The hyperfine ground state of a donor with 39 nuclei

A spin 1/2, S₁, has H = Σ A S₁·I (model values, MHz) with 1 × ²⁰⁹Bi (I = 9/2, A = 60), 2 × ²⁹Si (I = 1/2, A = 12), 12 × ²⁹Si (I = 1/2, A = 6) and 24 × ²⁹Si (I = 1/2, A = 4). Bound the lowest energy E₀.

Bounds are rounded outwards (lower ones down, upper ones up), term by term in the sums for δ. Errors come from the printed bounds.

E₀ is at least the sum of the minima of H's parts, and for spins a ≤ b a dot product lies between −a(b+1) and ab. Nucleus by nucleus, E₀ ≥ −60×(1/2)×(9/2 + 1) − 2×12×(1/2)×(1/2 + 1) − 12×6×(1/2)×(1/2 + 1) − 24×4×(1/2)×(1/2 + 1) = −309.

Call the groups' total spins S₂ to S₅. A star of bonds has no sign problem, so by Perron–Frobenius the ground state has each at its largest size, K = 9/2 for S₂, 2×1/2 = 1 for S₃, 12×1/2 = 6 for S₄ and 24×1/2 = 12 for S₅. Lieb–Mattis gives its total spin, S = |9/2 + 1 + 6 + 12 − 1/2| = 23. The collinear state gives E₀ ≤ −(1/2)×(60×9/2 + 12×1 + 6×6 + 4×12) = −183, and group by group E₀ ≥ −60×(1/2)×(9/2 + 1) − 12×(1/2)×(1 + 1) − 6×(1/2)×(6 + 1) − 4×(1/2)×(12 + 1) = −224.

Slice the couplings into nested layers, each with one coupling to a sum of spins S(…):
  48 S₁·S₂ ≥ −48×(1/2)×(9/2 + 1) = −132
  6 S₁·S(2,3) ≥ −6×(1/2)×(11/2 + 1) = −19.5
  2 S₁·S(2,3,4) ≥ −2×(1/2)×(23/2 + 1) = −12.5
  4 S₁·S(2,3,4,5) ≥ −4×(1/2)×(47/2 + 1) = −49
So E₀ ≥ −213.

For spin 1/2 and A > 0 the ground state has every group up and the central spin down, mixed with single flip-flops. Its energy is −ΣAK/2 − δ, where the secular equation reads δ = Σ A²K/(2ΣAK + 2δ − A). Here 2ΣAK = 732 and A²K = 60²×9/2 = 16200, 12²×1 = 144, 6²×6 = 216, 4²×12 = 192. The right side falls with δ, so upper and lower bounds alternate, starting from half the largest A:
  δ ≤ 30 gives δ ≥ 16200/732 + 144/780 + 216/786 + 192/788 ≥ 22.13 + 0.18 + 0.27 + 0.24 = 22.82
  δ ≥ 22.82 gives δ ≤ 16200/717.64 + 144/765.64 + 216/771.64 + 192/773.64 ≤ 22.58 + 0.19 + 0.28 + 0.25 = 23.3
  δ ≤ 23.3 gives δ ≥ 16200/718.6 + 144/766.6 + 216/772.6 + 192/774.6 ≥ 22.543 + 0.187 + 0.279 + 0.247 = 23.256
  δ ≥ 23.256 gives δ ≤ 16200/718.512 + 144/766.512 + 216/772.512 + 192/774.512 ≤ 22.547 + 0.188 + 0.28 + 0.248 = 23.263
So E₀ ≥ −(732/4 + 23.263) = −206.263, and E₀ ≤ −206.256.

From above, couple spins of sizes a and b to c (a ⊗ b → c), step by step. In a coupled state Sᵢ acts as gᵢS(X) (projection theorem), with g = 1 at first. Joining X to Y adds the energy G times the product S(X)·S(Y), where G = Σ A gᵢgⱼ over the bonds between them:
  Align S(3,4,5) to 19: g = 1/19 for spin 1, 6/19 for spin 6 and 12/19 for spin 12.
  S₁ with S₂, 1/2 ⊗ 9/2 → 4: product (20 − 0.75 − 24.75)/2 = −2.75, G = 60, energy −165; g scales by (0.75 − 2.75)/20 = −1/10 and 11/10.
  S(1,2) with S(3,4,5), 4 ⊗ 19 → 23: product (552 − 20 − 380)/2 = 76, G = 12×(−1/10)×(1/19) + 6×(−1/10)×(6/19) + 4×(−1/10)×(12/19) = −48/95, energy −38.4.
So E₀ ≤ −165 − 38.4 = −203.4, with S = 23.

Diagonalizing 5 states certifies −206.2617 ≤ E₀ ≤ −206.2616 MHz. Measured from the upper end, and relative to the 23.2616 that it gains below the collinear state, the errors are 442% for nuclei, 76% for groups, 29% for layers, <0.01% for δ's lower bound on E₀ and 12% for the coupled state. At total Sᶻ = 23, ⟨Sᶻ⟩ ≈ −0.439 for S₁, 4.441 for S₂, 1.000 for S₃, 5.999 for S₄ and 11.999 for S₅.